Two protons and two neutrons in the 0g9/2 shell with a quadrupole force: bounds on the lowest I = 12, T = 0 level

Two protons and two neutrons occupy one j = 9/2 orbit, a finite basis of 20 states. In MeV,
H = −n₀ − 0.88 n₁ − 0.65 n₂ − 0.35 n₃ − 0.02 n₄ + 0.29 n₅ + 0.48 n₆ + 0.48 n₇ + 0.18 n₈ − 0.55 n₉,
where n_J counts the pairs of angular momentum J = 0, …, 9 (isospin 1 for even J, 0 for odd). The pair energies are those of a pure quadrupole–quadrupole attraction, rounded. Bound E, the lowest of the three levels with total spin I = 12 and isospin T = 0.

After allowing for any numerical error, bounds are rounded outwards (lower ones down, upper ones up), and the certificate's collected terms down. Gaps and percentages come from the printed numbers.

⟨H⟩ depends only on the mean n_J ≥ 0, so minimizing it under any conditions that every state obeys bounds E from below. There are 4·3/2 = 6 pairs, so E ≥ 6·(−1) = −6. Written as a sum over pairs, T² fixes Y = n₀ + n₂ + n₄ + n₆ + n₈ at T(T + 1)/2 + 3·4·2/8 = 3. Likewise I² fixes X = 2 n₁ + 6 n₂ + 12 n₃ + 20 n₄ + 30 n₅ + 42 n₆ + 56 n₇ + 72 n₈ + 90 n₉ at I(I + 1) + 4·2·j(j + 1) = 156 + 198 = 354. These sum rules give −3.28, at n₀ = 11/6, n₈ = 7/6 and n₉ = 3.

The square of the rank-k multipole operator (k = 2, …, 9) can't be negative. Recoupled into pairs, it is G_k = 4 + 2 Σ R_k(J) n_J ≥ 0, with R_k(J) = −10(−1)^J{9/2 9/2 J; 9/2 9/2 k} (a 6j symbol). The isovector one (k ≥ 1) is G′_k = 12 + 2 (Σ_(J even) − 3 Σ_(J odd)) R_k(J) n_J ≥ 0. The SO(5) quasi-spin Casimir gives n₀ = [(4 − v)(22 − v)/4 + t(t + 1)]/10 at seniority v and reduced isospin t. State counting allows (v, t) = (4, 0), so n₀ = 0.

Of these 18 inequalities the minimum violates two. Each step imposes the violated one that raises the bound most.
1. Imposing n₀ ≤ 0 gives E ≥ −2.77, at n₂ = 2, n₈ = 1 and n₉ = 3. In its place, G′₁ (which was −5.3) would give −2.86.
2. G′₁ = 12 − (198 n₀ − 570 n₁ + 174 n₂ − 450 n₃ + 118 n₄ − 234 n₅ + 30 n₆ + 78 n₇ − 90 n₈ + 486 n₉)/99 is −16/3 there. Imposing G′₁ ≥ 0 gives E ≥ −2.48, at n₁ = 3/8, n₂ = 3/2, n₈ = 3/2 and n₉ = 21/8.
Now all 18 hold. For a certificate, subtract the conditions with rounded multipliers, collect terms, and give all 6 pairs the lowest coefficient:
H ≥ H − 0.2745 (−n₀) − 0.05461 G′₁ − 0.5989 (Y − 3) − 0.01037 (X − 354)
≥ 4.812 − 1.216 n₀ − 1.216 n₁ − 1.216 n₂ − 0.723 n₃ − 0.762 n₄ − 0.151 n₅ − 0.538 n₆ − 0.058 n₇ − 1.216 n₈ − 1.216 n₉
≥ 4.812 − 6·1.216 ≥ −2.49. The unrounded certificate, which isn't printed, proves the stronger −2.48.
Leaving out one group at a time, the linear program falls to −2.86 without seniority and to −2.77 without the G′_k, and can spare the even-rank G_k or the odd-rank G_k.

Trial states in this sector bound E from above. The best I = 12, T = 0 vector in 14 determinants (20 ms), with n_J ≈ 0, 0, 0, 0.52, 0.72, 0.13, 0.93, 0.55, 1.35, 1.80, gives E ≤ −0.19. (A state of greatest G₂ does as well, to two decimals.) The best vector's excess of 2.30 MeV over −2.49 comes from the certificate's terms (multiplier times value in the unrounded state), led by 1.158·0.547 for n₇ (28%), 0.678·0.931 for n₆ (27%), 0.454·0.715 for n₄ (14%), 0.05461·5.48 for G′₁ (13%) and 0.493·0.521 for n₃ (11%).

For O of the form a†a†a† (T1) or a†a†a (T2), the three-body terms of O†O + OO† ≥ 0 cancel, which leaves 49 matrix conditions on the n_J, of size ≤ 10. Step 2 violates five, above all T2 at rank 7/2 and isospin 3/2. That one implies 25 n₀ + 63 n₁ + 23 n₂ + 72 n₃ + 22 n₄ + 65 n₅ + 27 n₆ + 46 n₇ + 49 n₈ − 66 n₉ ≥ 0, where step 2 has −42, and this cut alone gives −2.29. With all 49, a minimum (uncertified) has n_J ≈ 0, 0.54, 1.19, 0.00, 0.00, 0.00, 0.00, 0.18, 1.81, 2.28.
conditions | E ≥ | gap | time
sum rules | −3.28 | 209% | <1 ms
linear program | −2.48 | 155% | 3 ms
+ T1 | −2.48 | 155% | 40 ms
+ T2 | −2.09 | 128% | 0.1 s
Gaps to the upper bound are shares of the 1.48 MeV spread of the pair energies. So −2.09 ≤ E ≤ −0.19 MeV, with the lower bound from the T2 row, whose own certificate isn't printed.

Nearby spins have these numbers of levels, two lower bounds and upper bound.
I | levels | linear program | + T1, T2 | E ≤
8 | 7 | −3.68 | −3.43 | −2.17
9 | 3 | −3.17 | −2.75 | −1.46
10 | 5 | −2.96 | −2.60 | −0.93
11 | 2 | −2.73 | −2.37 | −0.18
12 | 3 | −2.48 | −2.09 | −0.19
13 | 1 | −2.21 | −1.78 | 0.82
14 | 2 | −1.92 | −1.44 | 0.04
16 | 1 | −1.28 | −0.63 | −0.62
A further trial vector, of unrestricted spin, puts the lowest T = 0 level at or below −4.09. Run on all 15 possible spins, listed or not, the linear program leaves I = 0, 2 or 4 for it, the least bound among the rest being −4.00 at I = 6. Adding T1 and T2 leaves I = 0 or 2, the least bound among the rest being −4.00 at I = 4.